A particle in a wavy disc with the harmonics 1 and 5

A hard wall follows (1.25ρ cos t, ρ sin t), with ρ = 1 + 0.3 cos t − 0.1 cos 5t. Bound the lowest eigenvalue λ of the continuum −∇² inside.

Bounds, including those on the sums u and v, are rounded outwards (lower ones down, upper ones up). Percentages come from the printed bounds.

The area is 1.3125π, so Faber–Krahn gives λ ≥ 4.406. In polar coordinates, these two sums solve −∇²ψ = k²ψ exactly, for k = 2.11 and 2.23:

u = J₀(2.11r) + 0.67 J₁(2.11r) cos θ + 0.33 J₂(2.11r) cos 2θ + 0.59 J₃(2.11r) cos 3θ + 1.1 J₄(2.11r) cos 4θ − 14 J₅(2.11r) cos 5θ + 40 J₆(2.11r) cos 6θ − 61 J₇(2.11r) cos 7θ
v = J₀(2.23r) + 0.83 J₁(2.23r) cos θ + 0.44 J₂(2.23r) cos 2θ + 0.38 J₃(2.23r) cos 3θ + 0.96 J₄(2.23r) cos 4θ − 10 J₅(2.23r) cos 5θ + 25 J₆(2.23r) cos 6θ − 36 J₇(2.23r) cos 7θ

Along the part of the wall that symmetry doesn't repeat, with each term rounded to three decimals and left out if that gives zero:

t | r, θ | u on the wall | v on the wall
0° | 1.500, 0.0° | −0.311 + 0.184 + 0.160 + 0.199 + 0.170 − 0.753 + 0.605 − 0.219 = 0.035 | −0.354 + 0.168 + 0.209 + 0.139 + 0.174 − 0.673 + 0.504 − 0.183 = −0.016
15° | 1.561, 12.1° | −0.343 + 0.146 + 0.144 + 0.170 + 0.127 − 0.436 + 0.223 − 0.026 = 0.005 | −0.377 + 0.118 + 0.185 + 0.118 + 0.128 − 0.388 + 0.185 − 0.022 = −0.053
30° | 1.605, 24.8° | −0.362 + 0.112 + 0.101 + 0.059 − 0.033 + 0.553 − 0.736 + 0.334 = 0.028 | −0.390 + 0.078 + 0.128 + 0.041 − 0.033 + 0.490 − 0.609 + 0.277 = −0.018
45° | 1.452, 38.7° | −0.281 + 0.165 + 0.035 − 0.083 − 0.140 + 0.640 − 0.314 − 0.002 = 0.020 | −0.330 + 0.159 + 0.047 − 0.058 − 0.143 + 0.574 − 0.263 − 0.002 = −0.016
60° | 1.175, 54.2° | −0.038 + 0.197 − 0.046 − 0.120 − 0.063 − 0.004 + 0.132 − 0.042 = 0.016 | −0.106 + 0.226 − 0.064 − 0.087 − 0.066 − 0.004 + 0.112 − 0.036 = −0.025
75° | 0.999, 71.5° | 0.162 + 0.121 − 0.099 − 0.071 + 0.012 − 0.126 + 0.023 + 0.012 = 0.034 | 0.095 + 0.145 − 0.141 − 0.052 + 0.013 − 0.116 + 0.020 + 0.010 = −0.026
90° | 1.000, 90.0° | 0.161 − 0.124 + 0.045 − 0.065 = 0.017 | 0.094 − 0.176 + 0.048 − 0.056 = −0.090
105° | 1.038, 108.5° | 0.116 − 0.119 − 0.104 + 0.078 + 0.014 + 0.150 + 0.029 − 0.015 = 0.149 | 0.048 − 0.142 − 0.146 + 0.057 + 0.015 + 0.138 + 0.025 − 0.013 = −0.018
120° | 0.961, 125.8° | 0.208 − 0.225 − 0.037 + 0.075 − 0.032 + 0.002 + 0.043 + 0.011 = 0.045 | 0.142 − 0.274 − 0.053 + 0.055 − 0.033 + 0.002 + 0.037 + 0.009 = −0.115
135° | 0.812, 141.3° | 0.391 − 0.303 + 0.021 + 0.022 − 0.019 − 0.046 − 0.012 = 0.054 | 0.334 − 0.377 + 0.030 + 0.017 − 0.021 − 0.043 − 0.010 = −0.070
150° | 0.779, 155.2° | 0.430 − 0.349 + 0.057 − 0.012 − 0.003 − 0.022 − 0.013 − 0.003 = 0.085 | 0.376 − 0.437 + 0.083 − 0.009 − 0.003 − 0.020 − 0.011 − 0.002 = −0.023
165° | 0.909, 167.9° | 0.271 − 0.380 + 0.101 − 0.055 + 0.021 + 0.040 + 0.011 + 0.001 = 0.010 | 0.208 − 0.467 + 0.144 − 0.041 + 0.023 + 0.037 + 0.010 + 0.001 = −0.085
180° | 1.000, 180.0° | 0.161 − 0.380 + 0.124 − 0.087 + 0.045 + 0.126 + 0.065 + 0.015 = 0.069 | 0.094 − 0.458 + 0.176 − 0.064 + 0.048 + 0.116 + 0.056 + 0.013 = −0.019

A fine grid with a bound on the second derivative proves u ≥ 0.0038 and v ≤ −0.0088 on the whole wall. As v(0) = 1, a nodal domain of v lies inside, so λ ≤ 2.23² = 4.9729. If u were negative somewhere inside, that nodal domain would have the level 2.11², and so by Faber–Krahn an area of at least 1.298π. For r ≤ 0.15, |Jₘ(x)| ≤ (x/2)ᵐ/m! gives u ≥ J₀(0.3165) − 0.111 > 0. The remaining area 1.29π is too small. So u is positive, and by Barta λ ≥ 2.11² = 4.4521. Linear programs for the coefficients, which must leave a margin for the gaps in the grid, give:

highest order | lower | upper | gap/upper | time
0 | 2.23 | none found | – | 0.2 s
1 | 3.18 | 6.55 | 51% | 0.3 s
2 | 3.69 | 5.50 | 33% | 0.5 s
4 | 4.04 | 5.07 | 20% | 0.4 s
7 | 4.51 | 4.88 | 7.6% | 0.7 s
11 | 4.59 | 4.80 | 4.4% | 1.4 s
17 | 4.61 | 4.78 | 3.6% | 1.6 s

The best lower bound, 4.61, beats Faber–Krahn by 4.6%.